Two bosons in a double well, in one dimension

Two bosons (ħ = m = 1) move in the continuum on the whole line, in the potential v(x) = −4 exp(−(x + 1.25)²) − 4 exp(−(x − 1.25)²). They have the softened dipolar repulsion w(r) = 1/(r² + 1)^(3/2). E is the lowest level, and E′ the second level.

Bounds, including those on v, orbital energies and Onsager's cost, are rounded outwards (lower ones down, upper ones up). Tabulated gaps come from the printed numbers.

Cutting the line at ±5 with Neumann conditions can only lower E, and v ≥ −0.001 outside. With one or two particles out there, their repulsion dropped and the rest bounded as below, the energy is at least −2.927 − 0.001 = −2.928 or −2 × 0.001 = −0.002. So a lower bound for |x| < 5 holds on the whole line, up to −2.928.

Inside the cuts, orbitals 1 to 3 have energies of at least −2.927, −2.731, −1.165. Dropping w gives E ≥ −2 × 2.927 = −5.854.

Onsager: w is positive definite, so the two particles with countercharges 0.8 and 0.8 at −1.25 and 1.25 have energy ≥ 0, self-terms included. In place of their repulsion, v gains 0.8w(|x + 1.25|) + 0.8w(|x − 1.25|), at a cost of ½(2 + 0.8² + 0.8²)w(0) + 0.64w(2.5) ≤ 1.673. The new levels inside the cuts give E ≥ −2 × 2.268 − 1.673 = −6.209, worse than dropping w.

A preliminary trial state gives E ≤ −5.62. Bazley's inequality w ≥ P[P(w + c)⁻¹P]⁻¹P − c holds for any projection P and shift c > 0. If P keeps the orbital products with energy under the cutoff −5.62 + c, all others stay at or above −5.62, and a finite matrix gives the bound. For the orbitals (1,1) alone, ⟨w⟩ ≈ 0.386 would become 1/2.892 − 0.15 ≈ 0.196 at c = 0.15. The cutoff −5.47 keeps (1,1) and (1,2), where 1/(w + 0.15) ≈ [[2.892, 0], [0, 1.456]]. From unrounded entries and orbital energies, H becomes [[−5.6573, 0], [0, −5.1208]], which gives −5.658. The best trial state's main configurations in the first eight orbitals have these uncertified weights.
orbitals | energy | in that matrix's lowest state | in the best trial state
(1,1) | −2 × 2.927 = −5.854 | 1.0000 | 0.7765
(2,2) | −2 × 2.731 = −5.462 | left out | 0.2208
(1,3) | −2.927 − 1.165 = −4.092 | left out | 0.0023
(3,3) | −2 × 1.165 = −2.330 | left out | 0.0003
all others | – | under 0.0005 | 0.0001

Rayleigh–Ritz with walls at ±5 gives upper bounds, and gaps are relative to w's effect, 0.226.
c | cutoff | Neumann states | lower | upper | gap | time
0.15 | −5.47 | 2 | −5.66 | −5.46 | 88% | 30 ms
2 | −3.62 | 5 | −5.6295 | −5.6271 | 1.1% | 40 ms
5 | −0.62 | 22 | −5.62856 | −5.62838 | 0.080% | 40 ms
10 | 4.38 | 68 | −5.628505 | −5.628483 | 0.0097% | 40 ms
30 | 24.38 | 238 | −5.6285003 | −5.6284966 | 0.0016% | 0.098 s
At the fixed cutoff 4.38, c = 0.5 gives −5.6287112, c = 5 gives −5.6285225, c = 10 gives −5.6285048 and c = 11 gives only the omitted states' 4.38 − 11 = −6.62. Altogether −5.6285003 ≤ E ≤ −5.6284966. Even without w, the enclosures of the orbital energies would leave a gap of 2.2×10⁻⁶.

The same method encloses the other states.
state | bound without w (inside the cuts) | main orbitals and weight | lower | upper | minus E
second level | −5.658 | (1,2), 99% | −5.012619 | −5.012604 | [0.6158776, 0.6158963]
third level | −5.462 | (2,2), 77% | −4.943146 | −4.943131 | [0.6853506, 0.6853693]

Other repulsions give:
w | E | E′ − E
0.1/(r² + 1)^(3/2) | [−5.81675, −5.81674] | [0.22586, 0.22589]
0.25/(r² + 1)^(3/2) | [−5.77021, −5.77020] | [0.27848, 0.27850]
0.5/(r² + 1)^(3/2) | [−5.71010, −5.71009] | [0.38133, 0.38135]
1.5/(r² + 1)^(3/2) | [−5.57013, −5.57011] | [0.85787, 0.85793]